Is there a gap in a chain of 4 species with biased exchange?

Each site of an infinite chain has the states |0⟩, |1⟩, |2⟩, |3⟩, and H = Σhᵢ, where hᵢ acts on 2 consecutive sites as P₁ + P₂ + P₃ + P₄ + P₅ + P₆, with orthogonal projectors on
P₁: |02⟩ − 3|20⟩
P₂: |03⟩ − 2|30⟩
P₃: 2|12⟩ − |21⟩
P₄: |13⟩ − 3|31⟩
P₅: |23⟩ − 4|32⟩
P₆: |11⟩
Bound Δ, the infimum of the positive spectrum over all finite defects and domain walls between zero-energy states.

All bounds are rounded outwards (lower ones down, upper ones up). The percentage width comes from the printed bounds, as does the factor after “at least”, which is rounded down.

The moves conserve the counts N(1), N(2) and N(3). Up to period 3, the repeating patterns on which no term acts are 0, 2, 3, 01 and 001.

Upper bounds. H maps a finite defect in such patterns only to other shapes and positions of it, and any positive level among these is at least Δ (z is the Bloch phase per step, tried at ±1). A search of hundreds of defects for low levels gave these examples:
- …222 3 222… only hops, in steps of 1. On it 17H = 17 − 4z − 4z⁻¹. At z = 1 this is 9/17.
- …000 2 000… only hops, in steps of 1. On it 10H = 10 − 3z − 3z⁻¹. At z = 1 this is 2/5.
- …000 3 000… only hops, in steps of 1. On it 5H = 5 − 2z − 2z⁻¹. At z = 1 this is 1/5.
- …000 2 0101… reaches more than 1000 shapes. Keeping 3, 10, 40, 200, 1000 of them, always adding the narrowest neighbour (widths up to 2, 5, 20, 100, 500), and minimizing ⟨H²⟩/⟨H⟩, which ignores zero modes, gives Δ ≤ 0.783, 0.0673, 0.0150, 0.01029, 0.0100600.

On 3 sites, h₁+h₂ splits the strings on which it acts into connected classes. Those with the lowest nonzero levels are:
002 020 200 (and 2 more with this spectrum): [[1,−3,0], [−3,10,−3], [0,−3,9]]/10, eigenvalues 0, 7/10, 13/10
003 030 300 (and 2 more with this spectrum): [[1,−2,0], [−2,5,−2], [0,−2,4]]/5, eigenvalues 0, 3/5, 7/5
013 031 301: [[1,−3,0], [−3,11,−4], [0,−4,8]]/10, characteristic polynomial x(50x² − 100x + 41), eigenvalues 0, (10 − 3√2)/10, (10 + 3√2)/10
023 032 203 230 302 320: [[27,−40,−51,0,0,0], [−40,194,0,0,−68,0], [−51,0,187,−68,0,0], [0,0,−68,146,0,−40], [0,−68,0,0,153,−51], [0,0,0,−40,−51,313]]/170, characteristic polynomial x(x − 2)(425x² − 850x + 351)², eigenvalues 0, (85 − √1258)/85 (×2), (85 + √1258)/85 (×2), 2
102 120 210: [[1,−3,0], [−3,17,−4], [0,−4,2]]/10, characteristic polynomial x(25x² − 50x + 7), eigenvalues 0, (5 − 3√2)/5, (5 + 3√2)/5
103 130 310: [[2,−4,0], [−4,9,−3], [0,−3,9]]/10, characteristic polynomial x(25x² − 50x + 23), eigenvalues 0, (5 − √2)/5, (5 + √2)/5
112 121 211: [[9,−2,0], [−2,5,−2], [0,−2,6]]/5, eigenvalues 3/5, 7/5, 2
113 131 311: [[11,−3,0], [−3,10,−3], [0,−3,19]]/10, eigenvalues 7/10, 13/10, 2

Lower bounds. Let εₘ be the least nonzero level of m consecutive terms with open ends. Terms more than 1 apart commute, so their products are ≥ 0, and ‖h‖ ≤ 1. Squaring the block and adding its translates, as Knabe did, then gives Δ ≥ (mεₘ − 1)/(m − 1), which no length below makes positive. More flexibly, a semidefinite program makes Σᵢⱼhᵢhⱼ/(m − |i − j|) − γΣhᵢ/m + Y⊗1 − 1⊗Y ≥ 0 on the block, where Y acts on the excited states of m − 1 terms, within each class of strings that they connect. Over all translates Y cancels and only distant products are missing, so H² ≥ γH and Δ ≥ γ.
m | largest matrix | εₘ ≥ | in the class of | unknowns in Y | γ | seconds
2 | 6 | 0.1514 | 102 | 6 | fails (≈ −0.045) | 0.05
3 | 12 | 0.0842 | 1022 | 81 | 0.00165 | 0.3
4 | 30 | 0.0548 | 10222 | 851 | 0.010023 | 1
5 | 90 | 0.0399 | 102222 | 8479 | 0.0100504 | 111

What mattered at m = 4. Each version of that inequality is limited by a worst block state (uncertified), whose products at distance 0, 1, … add up to about the best γ, in units of its energy. With Y = 0 it has 16, 39, 34, 11% of its energy on successive terms, whereas Y forces equal shares.
version | % of its energy in the leading parts of h | products by distance | γ
Y = 0 | P₃: 51, P₁: 49 | 1.000, −1.262, 0.004, 0.0001 | none
no products beyond distance 1 | P₃: 50, P₁: 42, P₂: 8, the rest: <1 | 1.000, −1.018 | none
full | P₃: 53, P₁: 47, the rest: <1 | 1.0000, −0.9950, 0.0045, 0.0006 | 0.010023

So 0.0100504 ≤ Δ ≤ 0.0100600, a width of 0.095% of the upper bound. The level ε₅ exceeds Δ by a factor of at least 3.9.